56 particles with the inverse-cube repulsion 1/r³ in a periodic 2D cell

56 identical classical particles lie in a periodic cell of area 56, which is a 60° rhombus. They and their images interact by v(r) = 1/r³. Enclose e₀, the least value of the energy per particle e.

Bounds, including those on the frustration, are rounded outwards (lower ones down, upper ones up). Gaps come from the printed bounds.

The edges are 8.041, 8.041, and the wave exp(2πik·x) with indices (n₁ n₂) has k² = q/48.497, where q = n₁² + n₂² − n₁n₂. Take Ewald's split v = s + w with s = ∫ exp(−τr²) τ^(1/2) dτ/Γ(3/2) over τ > π, and let a hat denote the Fourier transform. Then e = b + ½ Σ s(r) + ½ Σ m ŵ(k). The first sum is over a particle's partners and images, averaged over particles, and the second over k ≠ 0, with m = |Σ exp(2πik·x)|²/3136. The constant is b = [ŵ(0) − w(0)]/2 = 4.18879. Both sums are nonnegative, so e₀ ≥ 4.188.

A Bravais lattice fits if its reciprocal basis has integer indices with determinant ±56. The best found are:
basis | q | first three r (partners) | ½ Σ s | ½ Σ m ŵ | e, at most
(7 0) (1 8) | 49, 57 | 1.005 (2), 1.084 (2), 1.149 (2) | 0.16861 | 0.10929 | 4.46669
(4 −4) (5 9) | 48, 61 | 0.995 (2), 1.122 (4), 1.799 (4) | 0.1712 | 0.1106 | 4.4706
(7 7) (6 −2) | 49, 52 | 1.005 (2), 1.035 (2), 1.227 (2) | 0.18019 | 0.11553 | 4.4846
(8 4) (2 8) | 48, 52 | 0.995 (2), 1.035 (2), 1.252 (2) | 0.1862 | 0.1187 | 4.4937
The best of 304 numerical descents is lower by 0.00059. A particle's nearest partners average 0.21 at 0.97–0.98, 0.43 at 0.99–1.01, 4.82 at 1.04–1.11, 0.11 at 1.13, 0.11 at 1.19 and 0.11 at 1.21, and its verified energy gives e₀ ≤ 4.46610.

Following Delsarte and Yudin, move a function g(x) = Σ g_k cos(2πk·x)/56 from the first sum to the second. Both stay nonnegative if g lies below s summed over images and g_k ≥ −ŵ(k), and the bound rises by [g₀ − g(0)]/2. Linear programs find g, and Taylor bounds on boxes prove the inequality. Gaps are relative to the 0.277 between b and the upper bound. Unused waves have g_k = 0, so their ½ Σ m ŵ is dropped, which is listed for the best trial on the same scale. The relaxed (dual) optimum can give an unused wave an impossible m ≤ −0.002, and the first with k² < 5.5 is named.
q up to | waves | lower bound | gap | dropped | violated | seconds
16 | 60 | 4.218 | 90% | 39% | m(5 3) = −0.23 | 0.1
31 | 120 | 4.313 | 55% | 38% | m(6 6) = −0.26 | 0.2
52 | 198 | 4.339 | 46% | 30% | m(9 7) = −0.025 | 0.2
108 | 384 | 4.4449 | 7.7% | under 0.1% | m(12 7) = −0.16 | 0.3
163 | 594 | 4.4476 | 6.7% | under 0.1% | m(14 13) = −0.024 | 0.6
244 | 888 | 4.44776 | 6.6% | under 0.1% | m(18 11) = −0.015 | 0.9
So 4.44776 ≤ e₀ ≤ 4.46610.

Some waves of the best certificate, with m averaged over those related by symmetry (uncertified; 0 means zero within the solvers' tolerance):
indices | number | q | k | ŵ | ŵ + g_k | m, relaxed | m, trial
(1 1) | 6 | 1 | 0.144 | 7.70 | 8.30 | 0 | 2×10⁻⁵
(2 1) | 6 | 3 | 0.249 | 5.11 | 5.60 | 0 | 2×10⁻⁵
(2 2) | 6 | 4 | 0.287 | 4.35 | 4.78 | 0 | 2×10⁻⁵
(6 5) | 12 | 31 | 0.800 | 0.265 | 0.168 | 0 | 0.00082
(6 6) | 6 | 36 | 0.862 | 0.173 | 0.0752 | 0 | 0.0021
(7 4) | 12 | 37 | 0.873 | 0.159 | 0.0694 | 0 | 0.0018
(7 5) | 12 | 39 | 0.897 | 0.134 | 0.0476 | 0 | 0.0028
(7 6) | 12 | 43 | 0.942 | 0.0965 | 0.018 | 0 | 0.0093
(8 4) | 6 | 48 | 0.995 | 0.0644 | 0.0031 | 0 | 0.0057
(7 7) | 6 | 49 | 1.005 | 0.0594 | 0.00051 | 0 | 0.016
(8 5) | 12 | 49 | 1.005 | 0.0594 | 0.0025 | 0 | 0.0066
(8 6) | 12 | 52 | 1.035 | 0.0468 | 0 | 0.097 | 0.011
(8 7) | 12 | 57 | 1.084 | 0.0315 | 0 | 0.39 | 0.44
(9 5) | 12 | 61 | 1.122 | 0.0231 | 0 | 0.016 | 0.0036
(9 6) | 12 | 63 | 1.140 | 0.0198 | 0.0023 | 0 | 0.0026
(8 8) | 6 | 64 | 1.149 | 0.0183 | 0.0053 | 0 | 0.0031
(9 7) | 12 | 67 | 1.175 | 0.0145 | 0.0059 | 0 | 0.0020
(9 8) | 12 | 73 | 1.227 | 0.00920 | 0.012 | 0 | 0.0018
(10 5) | 6 | 75 | 1.244 | 0.00791 | 0.0075 | 0 | 0.0019
(10 6) | 12 | 76 | 1.252 | 0.00733 | 0.0090 | 0 | 0.0015
Over all waves, and from unrounded values, the trial's ½ Σ (ŵ + g_k) m is 63% of the gap, with 6% from (7 6), and its pairs' s − g is the rest.

The infinite triangular crystal has e = 4.44637. This cell provably frustrates it, by between 0.0013 and 0.020 per particle.